Proving Temple's hypothesis for ¹Σg⁺, ³Σu⁺ and ¹Σu⁺ in He₂H₃⁵⁺ (line, R = 1.5 bohr)

Two electrons move in the continuum around fixed nuclei: H(1), He(1), H(2), He(2) and H(3) lie on a line in that order, with spacing R, where R = 1.5. In atomic units Ĥ = h₁ + h₂ + 1/r₁₂, with h = −∇²/2 − 1/r_H(1) − 2/r_He(1) − 1/r_H(2) − 2/r_He(2) − 1/r_H(3). Energies omit the nuclear repulsion, 4·2/1.5 + 2·1/3 + 4/3 + 2·2/4.5 + 1/6 ≈ 8.389. The point group is D∞h, of whose rotations about the z axis only multiples of 45° are used to sort the states. In each of the sectors ¹Σg⁺ (totally symmetric), ³Σu⁺ (transforming like z) and ¹Σu⁺, the levels are E₀ ≤ E₁ ≤ …, with each multiplet counted once. How much repulsion must a bound on E₁ keep for Temple's inequality to bound E₀?

Bounds are rounded outwards (lower ones and ρ down, upper ones up). Gaps and widths come from the printed numbers, and the gaps are rounded up.

For a normalized ψ of K symmetrized correlated Gaussians, λ = ⟨Ĥ⟩ is an upper bound and r = (Ĥ − λ)ψ is the residual. If λ < ρ ≤ E₁, then (Ĥ − E₀)(Ĥ − ρ) ≥ 0, which gives Temple's E₀ ≥ λ − ‖r‖²/(ρ − λ). Even with half its kinetic energy, h is certified to stay above −7.7. So with T the electrons' kinetic energy and any s > 0, Ĥ + c ≥ (T + s)/2 for c = 15.4 + s/2. Dividing the product by Ĥ + c discounts the residual's short wavelengths, and gives the weighted bound E₀ ≥ λ − μ(ρ + c)/(ρ − λ) for a certified μ ≥ 2⟨r|(T + s)⁻¹|r⟩. Both norms are rounded up far enough to cover the rounding of λ.

The states of h below −1.25 are counted by the eigenvalues above 1 of its Birman–Schwinger kernel. Expanding that in 1925 Sturmians, with a bound on the rest, shows that eigenvalue number 24 is at most 0.981, so there are only 23: 5×σg + 4×σu + 3×πu + 2×πg + δg + δu. Gaussian orbitals |i⟩ approximate those, and 2×σg + 2×σu + πu + πg more, marked °, allow for correlation. Bounds on their residuals prove h ≥ Σ eᵢ|i⟩⟨i| − 1.25(1 − P), where P projects on all 31. These are the main ones used below, with their radius about the centre of charge, their mean inverse distance from each kind of centre (which shows where they sit) and their e:

orbital | √⟨r²⟩ | ⟨1/r_H(1)⟩ | ⟨1/r_He(1)⟩ | ⟨1/r_H(2)⟩ | e
1σg | 1.56 | 0.42 | 1.10 | 0.84 | −4.329
1σu | 1.71 | 0.45 | 1.21 | 0.66 | −4.179
2σg | 1.67 | 0.45 | 0.72 | 1.18 | −3.085
2σu | 2.92 | 0.72 | 0.52 | 0.43 | −2.428
3σg | 2.9 | 0.60 | 0.60 | 0.45 | −2.253
4σg | 2.6 | 0.39 | 0.42 | 0.64 | −1.889
3σu | 2.8 | 0.34 | 0.50 | 0.43 | −1.706
4σu | 4.1 | 0.38 | 0.38 | 0.38 | −1.319
5σu° | 2.7 | 0.46 | 0.96 | 0.66 | −1.034

Without repulsion a configuration has its bare energy, the sum of its e. A state with an electron outside P is only known to lie above −4.329 − 1.25 = −5.579, a ceiling on every bound from these orbitals. Bazley's projection restores part of the repulsion: by Cauchy–Schwarz, 1/r₁₂ is at least the operator that is (Q r₁₂ Q)⁻¹ on a set Q of configurations and 0 elsewhere, so that replacement lowers every level. A bound is set either by an eigenvalue of the matrix inside Q or by something left outside. Q starts from the lowest two configurations. Each later step adds the lowest one outside if that holds the bound down, and otherwise the one that gains most at that step. The first few give a certificate: with their bare energies D on a diagonal and a rounded matrix M ≥ Q r₁₂ Q, completing squares in D + M⁻¹ − x leaves as many negative ones as there are eigenvalues below x. That is done with the exact M⁻¹ and shown rounded, without terms under 0.0005, and rounding M and x can leave it a little below the table's row for the same configurations. The conclusions use each table's last row, and not these short certificates. Each table also shows how far below λ the two bounds on E₀ fall with that ρ, rounded up.

¹Σg⁺ has 7·8/2 (σg⊗σg) + 6·7/2 (σu⊗σu) + 4·5/2 (πu⊗πu) + 3·4/2 (πg⊗πg) + 1·2/2 (δg⊗δg) + 1·2/2 (δu⊗δu) = 67 configurations. With K = 256 (100 s), λ = −8.1685459, ‖r‖² = 0.0792, s = 5, c = 17.9 and μ = 2.13×10⁻⁶.

added to Q | its bare energy | ρ set by | ρ | ρ − λ | Temple gap | weighted gap
nothing |  | (1σu)² | −8.358 | −0.1894541 | no bound | no bound
(1σg)² | −4.329 − 4.329 = −8.658 | Q's matrix | −8.144 | 0.0245459 | 3.23 | 0.0008466
(1σu)² | −4.179 − 4.179 = −8.358 | Q's matrix | −7.583 | 0.5855459 | 0.136 | 0.0000376
(2σg)² | −3.085 − 3.085 = −6.170 | Q's matrix | −7.567 | 0.6015459 | 0.132 | 0.0000366
1σg 3σg | −4.329 − 2.253 = −6.582 | Q's matrix | −7.557 | 0.6115459 | 0.130 | 0.0000361
1σu 2σu | −4.179 − 2.428 = −6.607 | Q's matrix | −7.543 | 0.6255459 | 0.127 | 0.0000353
1σu 3σu | −4.179 − 1.706 = −5.885 | Q's matrix | −7.538 | 0.6305459 | 0.126 | 0.0000351
all 67 |  | Q's matrix | −7.481 | 0.6875459 | 0.116 | 0.0000323

In this order it takes one configuration to lift ρ above λ. For the first three, with x = −7.569:

rows of M | rows of M⁻¹, to four decimals | diagonal of D + M⁻¹ − x
1.944  −0.901  −0.099 | 0.6507  0.2872  0.0634 | −0.4383
−0.901  2.093  −0.232 | 0.2872  0.6105  0.0823 | −0.1785
−0.099  −0.232  2.067 | 0.0634  0.0823  0.4961 | 1.8951

The quadratic form is about 1.895(v₃ + 0.033v₁ + 0.043v₂)² − 0.440(v₁ − 0.646v₂)² + 0.0016v₂². Outside Q nothing is below 1σg 2σg at −7.414, so E₁ ≥ −7.569, against the table's −7.567.

³Σu⁺ has 7·6 (σg⊗σu) + 4·3 (πu⊗πg) + 1·1 (δg⊗δu) = 55 configurations. With K = 256 (97 s), λ = −8.14425904, ‖r‖² = 0.0713, s = 5, c = 17.9 and μ = 9.37×10⁻⁷.

added to Q | its bare energy | ρ set by | ρ | ρ − λ | Temple gap | weighted gap
nothing |  | 1σu 2σg | −7.264 | 0.88025904 | 0.0810 | 0.00001133
1σg 1σu | −4.329 − 4.179 = −8.508 | 1σu 2σg | −7.264 | 0.88025904 | 0.0810 | 0.00001133
1σu 2σg | −4.179 − 3.085 = −7.264 | Q's matrix | −6.811 | 1.33325904 | 0.0535 | 0.00000780
2σg 2σu | −3.085 − 2.428 = −5.513 | Q's matrix | −6.794 | 1.35025904 | 0.0529 | 0.00000771
1σu 4σg | −4.179 − 1.889 = −6.068 | Q's matrix | −6.790 | 1.35425904 | 0.0527 | 0.00000769
2σg 4σu | −3.085 − 1.319 = −4.404 | Q's matrix | −6.787 | 1.35725904 | 0.0526 | 0.00000768
1σu 3σg | −4.179 − 2.253 = −6.432 | Q's matrix | −6.784 | 1.36025904 | 0.0525 | 0.00000766
all 55 |  | Q's matrix | −6.766 | 1.37825904 | 0.0518 | 0.00000757

Dropping the repulsion already gives ρ > λ. For the first three, with x = −6.798:

rows of M | rows of M⁻¹, to four decimals | diagonal of D + M⁻¹ − x
2.94  −0.61  −0.01 | 0.3602  0.0965  0.0172 | −1.3498
−0.61  2.38  −0.58 | 0.0965  0.4639  0.0780 | −0.0021
−0.01  −0.58  3.46 | 0.0172  0.0780  0.3022 | 1.5872

The quadratic form is about 1.587(v₃ + 0.011v₁ + 0.049v₂)² − 1.350(v₁ − 0.071v₂)² + 0.0009v₂². Outside Q nothing is below 1σg 2σu at −6.757, so E₁ ≥ −6.798, against the table's −6.794.

¹Σu⁺ has 7·6 (σg⊗σu) + 4·3 (πu⊗πg) + 1·1 (δg⊗δu) = 55 configurations. With K = 256 (91 s), λ = −7.4481446, ‖r‖² = 0.0859, s = 5, c = 17.9 and μ = 4.64×10⁻⁶.

added to Q | its bare energy | ρ set by | ρ | ρ − λ | Temple gap | weighted gap
nothing |  | 1σu 2σg | −7.264 | 0.1841446 | 0.467 | 0.0002681
1σg 1σu | −4.329 − 4.179 = −8.508 | 1σu 2σg | −7.264 | 0.1841446 | 0.467 | 0.0002681
1σu 2σg | −4.179 − 3.085 = −7.264 | 1σg 2σu | −6.757 | 0.6911446 | 0.125 | 0.0000749
1σg 2σu | −4.329 − 2.428 = −6.757 | Q's matrix | −6.707 | 0.7411446 | 0.116 | 0.0000701
1σu 3σg | −4.179 − 2.253 = −6.432 | Q's matrix | −6.696 | 0.7521446 | 0.115 | 0.0000692
1σg 3σu | −4.329 − 1.706 = −6.035 | Q's matrix | −6.690 | 0.7581446 | 0.114 | 0.0000687
1σg 5σu° | −4.329 − 1.034 = −5.363 | Q's matrix | −6.682 | 0.7661446 | 0.113 | 0.0000680
all 55 |  | Q's matrix | −6.659 | 0.7891446 | 0.109 | 0.0000661

Dropping the repulsion already gives ρ > λ. For the first three, with x = −6.708:

rows of M | rows of M⁻¹, to four decimals | diagonal of D + M⁻¹ − x
1.126  −0.263  0.243 | 0.9255  0.1109  −0.0534 | −0.8745
−0.263  1.902  −0.608 | 0.1109  0.5761  0.1096 | 0.0201
0.243  −0.608  2.951 | −0.0534  0.1096  0.3658 | 0.3168

The quadratic form is about −0.874(v₁ − 0.127v₂ + 0.061v₃)² + 0.320(v₃ + 0.321v₂)² + 0.0012v₂². Outside Q nothing is below 1σu 3σg at −6.432, so E₁ ≥ −6.708, against the table's −6.707.

Below, E₀ is enclosed by λ and the smallest gap. Separate Ritz calculations bound E₁ from above. The width of E₀'s enclosure is given relative to the ionization energy (the ion's ground energy, from a separate trial function, less this level's upper bound: −4.328 + 8.168 = 3.840 for ¹Σg⁺, −4.328 + 8.144 = 3.816 for ³Σu⁺, −4.328 + 7.448 = 3.120 for ¹Σu⁺).

sector | leading configurations of E₀ → E₁ (uncertified) | E₀ | width | E₁ | E₁ − E₀
¹Σg⁺ | (1σg)² (67%) → (1σu)² (60%) | [−8.1685782, −8.1685459] | 0.00084% | [−7.481, −7.408] | [0.687, 0.761]
³Σu⁺ | 1σg 1σu (99%) → 1σu 2σg (94%) | [−8.14426661, −8.14425904] | 0.00020% | [−6.766, −6.752] | [1.378, 1.393]
¹Σu⁺ | 1σg 1σu (91%) → 1σu 2σg (73%) | [−7.4482107, −7.4481446] | 0.0021% | [−6.659, −6.614] | [0.789, 0.835]

The lowest triplet is ³Σu⁺, as the same methods give ³Σg⁺ ≥ −6.909, ³Πu ≥ −6.314, ³Πg ≥ −6.191 and at least −5.607 in every other sector.